Casimir bounds for spins 5/2 on a triangulated polyhedron with 11 vertices

All 11 sites have spin s = 5/2. H = Σ J Sᵢ·Sⱼ over 27 bonds:
J = 1 on the path 1–2–…–11, 1–4, 1–6, 1–7, 2–4, 2–6, 3–5, 3–6, 4–7, 4–11, 5–8, 5–10, 5–11, 6–8, 7–9, 7–11, 8–10, 9–11
Bound E₀, the lowest of its 3.6×10⁸ energies, by splitting H into solvable pieces.

Bounds are rounded outwards (lower ones down, upper ones up). Gaps, the slack and its shares come from the printed numbers.

If H is a sum of pieces, E₀ is at least the sum of their lowest eigenvalues. S(A) sums the spins on the sites A, so S(A)² = Σ s(s+1) + 2Σ Sᵢ·Sⱼ. Two such spins of sizes a and b, coupled to c (written a ⊗ b → c), have S(A)·S(B) = [c(c+1) − a(a+1) − b(b+1)]/2. Images are under the 4 symmetries generated by (1 3)(5 7)(9 10) and (4 6)(8 11).

Minimizing each bond, E₀ ≥ −27×(5/2)×(5/2 + 1) = −236.25. That would need S₄·S(1,2,3,5,7,11) = −6×8.75 = −52.5, below its minimum −40.

A star is a site with some of its neighbours. A linear program shares the couplings among stars:
  0.5 S₄·S(1,2,3,5,7,11) ≥ −0.5×(5/2)×(15 + 1) = −20; likewise S₆·S(1,2,3,5,7,8)
  0.5 S₅·S(3,4,6,8,10,11) ≥ −0.5×(5/2)×(15 + 1) = −20; likewise S₇·S(1,4,6,8,9,11)
  0.5 S₈·S(5,6,7,9,10) ≥ −0.5×(5/2)×(25/2 + 1) = −16.875; likewise S₁₁·S(4,5,7,9,10)
  0.5 S₁·S(2,4,6,7) ≥ −0.5×(5/2)×(10 + 1) = −13.75; likewise S₃·S(2,4,5,6)
  0.5 S₂·S(1,3,4,6) ≥ −0.5×(5/2)×(10 + 1) = −13.75
  0.5 S₉·S(7,8,10,11) ≥ −0.5×(5/2)×(10 + 1) = −13.75; likewise S₁₀·S(5,8,9,11)
Pairs in several pieces get their full J: 2×0.5 = 1 on 1–2, 1–4, 1–7, 2–4, 4–5, 4–11, 5–8, 5–10, 8–9, 9–10 (and pairs equivalent by symmetry). So E₀ ≥ −2×20 − 2×20 − 2×16.875 − 2×13.75 − 13.75 − 2×13.75 = −182.5. No weights do better: ⟨Sᵢ·Sⱼ⟩ = −6.875 on 1–2, 2–4; −6.25 on 1–4, 4–5, 5–10, 8–9; −8.125 on 1–7, 4–11; −6.5625 on 5–8; −8.75 on 9–10 (and images) obeys all such inequalities at this energy. But it makes S(8,9,10)² = 26.25 + 2×(−2×6.25 − 8.75) = −16.25, below its minimum 0.75.

Adding triangles:
  0.25 S(1,2,4)² ≥ 0.25×(1/2)×(3/2) = 0.1875; likewise S(1,2,6)², S(2,3,4)² and S(2,3,6)²
  0.25 S(1,4,7)² ≥ 0.25×(1/2)×(3/2) = 0.1875; likewise S(1,6,7)², S(3,4,5)² and S(3,5,6)²
  0.25 S(4,5,11)² ≥ 0.25×(1/2)×(3/2) = 0.1875; likewise S(4,7,11)², S(5,6,8)² and S(6,7,8)²
  0.25 S(5,8,10)² ≥ 0.25×(1/2)×(3/2) = 0.1875; likewise S(5,10,11)², S(7,8,9)² and S(7,9,11)²
  0.25 S(8,9,10)² ≥ 0.25×(1/2)×(3/2) = 0.1875; likewise S(9,10,11)²
Pairs in several pieces get their full J: 2×0.5 = 1 on 1–2, 1–4, 1–7, 2–4, 4–5, 4–11, 5–8, 5–10, 8–9, 9–10 (and pairs equivalent by symmetry). Subtract the squares' s(s+1) terms, 13.5×8.75 = 118.125. So E₀ ≥ 4×0.1875 + 4×0.1875 + 4×0.1875 + 4×0.1875 + 2×0.1875 − 118.125 = −114.75. Bicliques such as S(4,6)·S(1,2,3,5,7) gain nothing.

S(A)², S(B)² and S(A)·S(B) commute, so mixed pieces are solvable too, bonded or not:
  (16/25) S₈·S(5,6,7,9,10) + (1/8) S(5,6,7,9,10)² is least at 5/2 ⊗ 11/2 → 3: (16/25)×(−65/4) + (1/8)×(143/4) = −949/160 [2 images]
  −(11/50) S(9,10)·S(4,5,6,7) + (1/4) S(9,10)² + (7/200) S(4,5,6,7)² is least at 0 ⊗ 0 → 0: −(11/50)×0 + (1/4)×0 + (7/200)×0 = 0
  S₁·S(2,4,6,7) + (1/4) S(2,4,6,7)² is least at 5/2 ⊗ 5 → 5/2: (−15) + (1/4)×30 = −15/2 [2 images]
  (9/50) S(4,9)·S(7,11) − (3/200) S(4,9)² + (4/25) S(7,11)² is least at 5 ⊗ 3 → 2: (9/50)×(−18) − (3/200)×30 + (4/25)×12 = −177/100 [4 images]
  −(7/50) S₅·S(7,8,9) + (9/100) S(7,8,9)² is least at 5/2 ⊗ 3/2 → 4: −(7/50)×(15/4) + (9/100)×(15/4) = −3/16 [4 images]
  −(1/2) S₂·S₅ ≥ −(1/2)×(5/2)×(5/2) = −25/8; likewise S₂·S₇
  −(107/100) S₄·S₆ ≥ −(107/100)×(5/2)×(5/2) = −107/16
  −(1/100) S₅·S₇ ≥ −(1/100)×(5/2)×(5/2) = −1/16
Pairs in several pieces get their full J: 2×1/2 = 1 on 2–4; 1/2 − 1/2 = 0 on 2–5; 1/2 + 1/4 + 9/50 + 7/100 = 1 on 4–5; 2×1/2 + 7/100 − 107/100 = 0 on 4–6; 1/4 − 3/100 − 11/50 = 0 on 4–9; 16/25 + 2×9/50 = 1 on 4–11, 8–9; 2×1/4 + 7/100 − 1/100 − 4×7/50 = 0 on 5–7; 16/25 + 8/25 + 9/50 − 7/50 = 1 on 5–8; 2×1/4 − 2×7/50 − 11/50 = 0 on 5–9; 2×1/4 + 4×9/50 − 11/50 = 1 on 5–10; 1/2 + 2×1/4 = 1 on 9–10 (and pairs equivalent by symmetry). Subtract the squares' s(s+1) terms, (613/100)×(35/4) = 4291/80. So E₀ ≥ −2×949/160 − 2×15/2 − 4×177/100 − 4×3/16 − 2×25/8 − 107/16 − 1/16 − 4291/80 = −10133/100.

Any state's mean energy bounds E₀ from above. A collinear state with 4, 5, 6, 9 down frustrates 1–2, 1–7, 2–3, 4–5, 5–6, 7–8, 7–11, 8–10, 10–11 and gives −18×6.25 + 9×6.25 = −56.25. In a coupled state Sᵢ acts as gᵢS(A) (projection theorem), with g = 1 at first. Joining A to B adds the energy K times the product S(A)·S(B), where K = Σ J gᵢgⱼ over the bonds between them:
  Align S(1,3) to 5: g = 1/2.
  Align S(2,5,7) to 15/2: g = 1/3.
  Align S(4,6,9) to 15/2: g = 1/3.
  Align S(8,11) to 5: g = 1/2.
  S(2,5,7) with S(4,6,9), 15/2 ⊗ 15/2 → 8: product (72 − 63.75 − 63.75)/2 = −27.75, K = 7×1×(1/3)×(1/3) = 7/9, energy −259/12; g scales by 1/2 and 1/2.
  S(1,3) with S(2,4,5,6,7,9), 5 ⊗ 8 → 3: product (12 − 30 − 72)/2 = −45, K = 8×1×(1/6)×(1/2) = 2/3, energy −30; g scales by (30 − 45)/12 = −5/4 and 9/4.
  S(1…7,9) with S(8,11), 3 ⊗ 5 → 2: product (6 − 12 − 30)/2 = −18, K = 8×1×(3/8)×(1/2) = 1.5, energy −27; g scales by (12 − 18)/6 = −1 and 2.
  S(1…9,11) with S₁₀, 2 ⊗ 5/2 → 1/2: product (0.75 − 6 − 8.75)/2 = −7, K = 2×1×(−3/8) + 2×1 = 1.25, energy −8.75.
So E₀ ≤ −259/12 − 30 − 27 − 8.75 = −262/3, with S = 1/2.

method | certified E₀ | relative gap to −90.943
27 bonds | ≥ −236.250 | 160%
+ 335 stars | ≥ −182.500 | 101%
+ 18 triangles | ≥ −114.750 | 26%
+ 69 bicliques | ≥ −114.750 | 26%
17 pieces as above | ≥ −101.330 | 11%
best mixed pieces found on pairs, ≤ 6 connected sites, stars or bicliques (0.5 s) | ≥ −97.911 | 7.7%
SDP, ⟨O†O⟩ ≥ 0 for O linear in the spins (24 moments, <0.1 s) | ≥ −111.210 | 22%
SDP, O quadratic (520 moments, 0.3 s) | ≥ −92.923 | 2.2%
collinear | ≤ −56.250 | 38%
coupled | ≤ −87.333 | 4.0%
matrix-product state (80 multiplets kept, S = 1/2, 3 s) | ≤ −90.943 | 0

Uncertified ⟨Sᵢ·Sⱼ⟩, averaged over images, in the matrix-product state (coupled state in brackets): −3.78 (−3.75) on 1–2, −3.72 (−3.75) on 1–4, −3.87 (−3.75) on 1–7, −3.32 (−3.08) on 2–4, −2.90 (−3.08) on 4–5, −2.73 (−3.38) on 4–11, −4.18 (−3.38) on 5–8, −0.93 (−0.23) on 5–10, −4.13 (−5.19) on 8–9, −1.99 (2.63) on 9–10. The last split's slack, −90.943 + 101.33 = 10.387, divides among its pieces by how far their means in that state (from unrounded correlations) exceed their minima:
piece | mean | minimum | share with images
0.18 S(4,9)·S(7,11) − 0.015 S(4,9)² + 0.16 S(7,11)² | −0.81 | −1.77 | 37%
−0.14 S₅·S(7,8,9) + 0.09 S(7,8,9)² | 0.29 | −0.1875 | 18%
S₁·S(2,4,6,7) + 0.25 S(2,4,6,7)² | −6.67 | −7.5 | 16%
−0.22 S(9,10)·S(4,5,6,7) + 0.25 S(9,10)² + 0.035 S(4,5,6,7)² | 1.43 | 0 | 14%
0.64 S₈·S(5,6,7,9,10) + 0.125 S(5,6,7,9,10)² | −5.55 | −949/160 | 7%
−0.5 S₂·S₅ | −2.79 | −3.125 | 6%
−1.07 S₄·S₆ | −6.609 | −6.6875 | 1%
−0.01 S₅·S₇ | −0.047 | −0.0625 | <0.5%
Rounding makes the shares total 99%.